The scattering length of the potential e^(−2r) (1 − 3e^(−r))² in the s wave, bounded by its Born series

In the continuum in three dimensions, H = −∇² + g v(r) (ħ = 1, mass ½), with v(r) = e^(−2r) (1 − 3e^(−r))². At zero energy and ℓ = 0 the radial function R approaches 1 − a/r. How tightly do N Born terms confine a at g = −8.5 and g = 15, and what changes with v multiplied by e^(−r)?

Bounds are rounded outwards (lower ones down, upper ones up), as is the limit on the eigenvalues x, but coefficients in formulas go to the nearest. Percentages, except shares of μ, come from the printed numbers.

Expand r R = Σ(−g)ⁿfₙ from the free solution f₀ = r. Later orders are bounded and solve −fₙ₊₁″ = v fₙ with fₙ₊₁(0) = 0. Then a = m₀g − m₁g² + m₂g³ − …, with mₙ = fₙ₊₁(∞).

v f₀ = r e^(−2r) − 6r e^(−3r) + 9r e^(−4r)
f₁ = 25/288 − (1/4 + r/4)e^(−2r) + (4/9 + 2r/3)e^(−3r) − (9/32 + 9r/16)e^(−4r)
m₀ = 25/288 ≈ 0.08680556
m₁ ≈ 0.005610790, m₂ ≈ 0.0004885459, m₃ ≈ 0.00004517950, m₄ ≈ 4.225220×10⁻⁶, m₅ ≈ 3.959866×10⁻⁷, m₆ ≈ 3.712715×10⁻⁸

These are moments of a positive measure μ on the eigenvalues x of the Birman–Schwinger kernel K = √v (−∇²)⁻¹ √v, and a = ∫ g dμ/(1 + gx). Here Tr K = 7/48 ≈ 0.14583 and Tr K² = 52657/5644800 ≈ 0.0093284, which exceeds each x², so 0 < x < 1/10.3. For g > −10.3, Jensen's inequality for dμ shows that (25g/288)/(1 + 0.0646363g) is below a for repulsion and above it for attraction. For x dμ it gives a ≤ 25g/288 − 0.00561079g²/(1 + 0.0870726g). For (1 − 10.3x)dμ, whose mean is (m₁ − 10.3m₂)/(m₀ − 10.3m₁) ≈ 0.0199476, it gives a ≥ 0.0365172g/(1 + 0.0199476g) + 0.0502883g/(1 + 10g/103). With m₀m₂ − m₁² ≈ 0.000010928, m₀m₃ − m₁m₂ ≈ 1.1807×10⁻⁶ and m₁m₃ − m₂² ≈ 1.4816×10⁻⁸, the two-point Gauss rule sharpens the first formula to (25g/288 + 0.00376841g²)/(1 + 0.108048g + 0.00135580g²). Decimals are shown rounded, while these formulas, the Born sums and the bounds use unrounded ones. The tables use such rules for N moments, fixing nodes at the ends of the range as needed (Radau, Lobatto), and gaps are relative to a as found by direct integration.

At g = −8.5 the sector has no bound state, since 8.5 < 10.3:
N | Born sum | lower | upper | gap
1 | −0.7378 | −4.23 | −0.73 | 134%
2 | −1.143 | −3.06 | −1.63 | 55%
3 | −1.443 | −2.82 | −2.29 | 20%
4 | −1.679 | −2.76 | −2.5931 | 6.4%
5 | −1.867 | −2.633 | −2.60162 | 1.2%
6 | −2.016 | −2.6051 | −2.602278 | 0.11%
7 | −2.135 | −2.60242 | −2.60230243 | 0.0045%
Direct integration (uncertified) gives −2.60230298, so the four-term sum misses by 35% and the Gauss rule by 0.35%.

At g = 15 the series diverges, its radius being below m₁/m₂ ≈ 11.48:
N | Born sum | lower | upper | gap
1 | 1.302 | 0.530 | 1.303 | 105%
2 | 0.03966 | 0.661 | 0.789 | 17%
3 | 1.688 | 0.7287 | 0.755 | 3.6%
4 | −0.5987 | 0.73483 | 0.7400 | 0.70%
5 | 2.610 | 0.73506 | 0.735359 | 0.041%
6 | −1.901 | 0.7353031 | 0.735333 | 0.0041%
Direct integration (uncertified) gives 0.7353058, so the upper bound has 91% of the slack at N = 4.

With v multiplied by e^(−r):
v f₀ = r e^(−3r) − 6r e^(−4r) + 9r e^(−5r)
f₁ = 1651/54000 − (2/27 + r/9)e^(−3r) + (3/16 + 3r/8)e^(−4r) − (18/125 + 9r/25)e^(−5r)
m₀ = 1651/54000 ≈ 0.03057407
m₁ ≈ 0.001721603, m₂ ≈ 0.0001129365, m₃ ≈ 7.514943×10⁻⁶
Now Tr K = 173/1800 ≈ 0.096111 and Tr K² = 1471921/317520000 ≈ 0.0046357, so 0 < x < 1/14.6. For g > −14.6, 0.00675815g/(1 + 0.0133728g) + 0.0238159g/(1 + 5g/73) ≤ a ≤ 1651g/54000 − 0.00172160g²/(1 + 0.0655996g). At g = −8.5 that is −0.5494 ≤ a ≤ −0.5410, around the integrated −0.54420, a gap of 1.5% instead of 20%. The Gauss rule (1651g/54000 + 0.000487343g²)/(1 + 0.0722490g + 0.000374421g²) gives a ≤ −0.54407. Numerically, the largest x is 1/14.99 instead of 1/10.66, and its share of μ 83% instead of 63%.